Cutting a C₂₁H₁₅ radical with four hexagons into fragments: lower bounds in the Hubbard model

The molecule is C₂₁H₁₅, with the SMILES [CH]1C=C(C=Cc2ccccc2)c2cccc3cccc1c23. Its 21 carbons, numbered in that order, have one π orbital each, and the 24 bonds are 1–2–…–11, 12–13–…–21, 1–20, 3–12, 6–11, 12–21 and 16–21. The Hamiltonian is H = −t Σ hᵢⱼ + U Σ nᵢ↑nᵢ↓, where hᵢⱼ = Σσ (c†ᵢσ cⱼσ + h.c.) hops along a bond. Here t = 1 and U = 4, so energies are in units of t.

We bound E₀, the lowest energy of this finite lattice model with 21 π electrons, using interacting pieces of at most six atoms.

Bounds are rounded outwards (lower ones down, upper ones up), unless marked “about”. Gaps and percentages come from the printed numbers.

From above, the best determinant found gives −11.096 and a matrix-product state of bond dimension 300 gives E₀ ≤ −13.504, with a hopping energy of −23.1. For a lower bound, put xᵢ = nᵢ − 1 and qᵢ = xᵢ²/2. Since Σxᵢ = 0, the on-site terms equal 4Σqᵢ. If H is cut into pieces, E₀ is at least the sum of their lowest eigenvalues, each taken over all electron numbers N and spins S (Anderson's bound).

Start with the bonds. Each term is shared equally among those of the 24 pieces that contain it. Like pieces share a row.

piece | how many | N, S | energy ≥
−h₁₂ + 2(q₁ + q₂) | 10 | 2, 0 | −1.2361
−h₁,₂₀ + 2q₁ + (4/3)q₂₀ | 10 | 2, 0 | −1.3334
−h₃,₁₂ + (4/3)(q₃ + q₁₂) | 4 | 2, 0 | −1.4416

So E₀ ≥ −10×1.2361 − 10×1.3334 − 4×1.4416 = −31.4614. The pieces' ground states disagree: ⟨q₃⟩ is 0.154 in {2, 3} but 0.171 in {3, 12} (the symmetry-averaged trial state has 0.125). Moving a little of a term to the piece where it contributes the higher energy raises the sum.

The next table tunes the shares, then adds a free-electron piece that spans the whole graph (its minimum is −Σ|one-electron levels|), and then lets overlapping pieces trade terms Sᵢ·Sⱼ, xᵢxⱼ and longer hops that cancel in the sum. A linking piece is a bond that those rings miss, with its neighbours if that makes at most six.

pieces | how many | atoms in each | equal | tuned | free piece | trades | gap/hopping energy | seconds
bonds | 24 | 2 | −31.47 | −31.40 | −23.96 | −23.96 | 45% | 4.7
stars (an atom and its neighbours) | 21 | 3–4 | −18.96 | −16.63 | −16.63 | −16.39 | 12% | 7.7
connected triples | 33 | 3 | −20.67 | −18.78 | −18.37 | −18.36 | 21% | 14
hexagons with linking pieces | 7 | 4–6 | −16.85 | −15.95 | −15.89 | −15.70 | 9.5% | 18
connected sets of four | 52 | 4 | −20.49 | −16.06 | −16.06 | −15.45 | 8.4% | 86
bonds with all their neighbours | 24 | 4–6 | −18.55 | −15.70 | −15.70 | −15.07 | 6.8% | 74

For the bonds with all their neighbours, the three steps remove 56%, 0% and 12% of the equal shares' gap. The connected sets of four end above the hexagons with linking pieces, although the latter have up to six atoms. Without the free piece, the tuned bonds do worse than simply dropping U, which gives about −28.80.

Here is a whole certificate on the hexagons with linking pieces, with the shares from the column “tuned” rounded. One piece is left with no terms. A piece's slack is its mean in the trial state less its bound.

piece | copies | N, S | energy ≥ | slack
−(h₁₂ + h₁,₂₀) − 0.3(h₂₃ + h₁₂,₂₁) − 0.1h₃,₁₂ − 0.6h₂₀,₂₁ + 4q₁ + 3.6q₂ − 0.1q₃ + 0.9q₁₂ + 2.1q₂₀ + 1.5q₂₁ | 1 | 6, 0 | −2.203 | 0.483
−0.7h₂₃ − h₃₄ − 0.9h₃,₁₂ − 0.4h₄₅ + 0.4q₂ + 4.1q₃ + 3.4q₄ + 0.1q₅ + 0.7q₁₂ | 1 | 5, 1/2 | −2.046 | 0.410
−0.6(h₄₅ + h₆₇ + h₆,₁₁) − h₅₆ + 0.6q₄ + 3.9q₅ + 4.1q₆ + 0.4(q₇ + q₁₁) | 1 | 5, 1/2 | −1.790 | 0.267
−0.4(h₆₇ + h₆,₁₁) − (h₇₈ + h₈₉ + h₉,₁₀ + h₁₀,₁₁) − 0.1q₆ + 3.6(q₇ + q₁₁) + 4(q₈ + q₉ + q₁₀) | 1 | 6, 0 | −2.991 | 0.091
−(h₁₂,₁₃ + h₁₃,₁₄ + h₁₄,₁₅ + h₁₅,₁₆) − 0.7h₁₂,₂₁ − 0.6h₁₆,₂₁ + 2.4q₁₂ + 4(q₁₃ + q₁₄ + q₁₅) + 2.1q₁₆ + 1.7q₂₁ | 1 | 6, 0 | −3.630 | 0.648
−(h₁₆,₁₇ + h₁₇,₁₈ + h₁₈,₁₉ + h₁₉,₂₀) − 0.4(h₁₆,₂₁ + h₂₀,₂₁) + 1.9(q₁₆ + q₂₀) + 4(q₁₇ + q₁₈ + q₁₉) + 0.8q₂₁ | 1 | 6, 0 | −3.297 | 0.553

So E₀ ≥ −2.203 − 2.046 − 1.790 − 2.991 − 3.630 − 3.297 = −15.957. The slacks add up to 2.452, which is this certificate's gap up to rounding, and 26% of that lies in the piece on {12, 13, 14, 15, 16, 21}. The best entry in the table of all the cuts gives −15.07 ≤ E₀ ≤ −13.504.